Ground-state bootstrap of two coupled Kerr oscillators with two-photon driving

Bosonic modes a and b have, with no cut-off on the number of quanta,
  H = a†²a² − a†a − 0.5(a†² + a²) + b†²b² − b†b − 0.5(b†² + b²) + 0.5(a†b + b†a).
Bound its lowest eigenvalue E₀ on both sides.

Bounds, including derived ones, are rounded outwards (lower ones down, upper ones up). Widths and growth factors come from the printed numbers, and keep two significant digits.

Means are taken in a ground state, averaged over (a, b) → (−a, −b), (a, b) → (b, a) and complex conjugation, so they are real. The equations of motion are
  [a, H] = 2a†a² − a† − a + 0.5b
  [b, H] = 2b†b² + 0.5a − b† − b
Stationarity, ⟨[O, H]⟩ = 0, gives
  O = a²: 4⟨a†a³⟩ − 2⟨a†a⟩ + ⟨ab⟩ − 1 = 0
  O = ab: 2⟨a†a²b⟩ + 2⟨b†ab²⟩ + 0.5⟨a²⟩ − 2⟨ab⟩ − 2⟨b†a⟩ + 0.5⟨b²⟩ = 0
  O = b²: 4⟨b†b³⟩ + ⟨ab⟩ − 2⟨b†b⟩ − 1 = 0
No operator lowers the ground energy, so ⟨O†[H, O]⟩ ≥ 0:
  O = a: −2⟨a†²a²⟩ + ⟨a²⟩ + ⟨a†a⟩ − 0.5⟨b†a⟩ ≥ 0
  O = a†: 2⟨a†²a²⟩ − ⟨a²⟩ + 3⟨a†a⟩ + 0.5⟨b†a⟩ − 1 ≥ 0
  O = a†a: 2⟨a²⟩ − 0.5⟨b†a⟩ ≥ 0
  O = a†b: 2⟨a†²b†a²b⟩ − 2⟨a†b†²ab²⟩ − 0.5⟨a†b†a²⟩ − ⟨b†a²b⟩ + ⟨a†ab²⟩ + 4⟨a†b†ab⟩ + 0.5⟨b†²ab⟩ − 2⟨b†²b²⟩ − 0.5⟨b†a⟩ + ⟨b²⟩ ≥ 0

By themselves, squares O†O with O above degree 2 add nothing, since their leading terms can't cancel. They count in the rows that impose both ⟨O†O⟩ ≥ 0 and ⟨O†[H, O]⟩ ≥ 0. The table has the least and greatest ⟨H⟩ that the constraints allow, for all O up to a degree, from exactly checked semidefinite duals. The width between them is relative to 0.479, the best upper bound's gain over the best coherent state, whose energy is about −3.125.

constraints | free moments | lower | upper | width | seconds
squares only | 15 | −3.741 | none | — | 0.04
both, degree 2 | 21 | −3.731 | −0.668 | 6.4 | 0.1
both, degree 3 | 44 | −3.658 | −1.852 | 3.8 | 0.3
both, degree 4 | 78 | −3.60448629 | −3.567 | 0.078 | 2
both, degree 5 | 125 | −3.604485952 | −3.604485943 | 1.9×10⁻⁸ | 15

A trial state with 30 oscillator states a mode gives E₀ ≤ −3.604485951. With constraints left out at degree 4, each bound's distance from the opposite end of the best interval, [−3.604485952, −3.604485951], grows by the factor in brackets:

restriction | lower | upper
O above degree 2 only annihilates | −3.677 (×2.1×10⁵) | −1.365 (×60)
O above degree 2 has at most one creation operator | −3.60489 (×1200) | −3.287 (×8.5)
no O above degree 2 mixes modes | −3.6095 (×15000) | −1.906 (×45)
⟨O†[H, O]⟩ ≥ 0 only to degree 3, stationarity kept | −3.60448629 (×1.0) | −3.567 (×1.0)
⟨O†O⟩ only to degree 3 | −3.631 (×78000) | −2.655 (×25)

With ⟨H⟩ at most the trial state's energy, the constraints bound other means, beside uncertified values.

mean of | certified at degree 4 | an optimum with squares only
a†a | [1.40536, 1.40537] | 1.48
a†²a² | [1.31401, 1.31402] | 1.35
a†² + a² | [2.13583, 2.13584] | 2.16
a†b + b†a | [−2.57192, −2.57190] | −2.63
a†b† + ab | [−2.44850, −2.44848] | −2.41
a†b†ab | [1.92045, 1.92047] | 2.07

The best coherent state, rounded to a = −1.1 and b = 1.1, gives E₀ ≤ −3.121. The ratio ⟨a†²a²⟩/⟨a†a⟩² is in [0.6652, 0.6654], so the number distribution is narrower than Poisson's. The covariance of a†a and b†b is negative, in [−0.05462, −0.05456].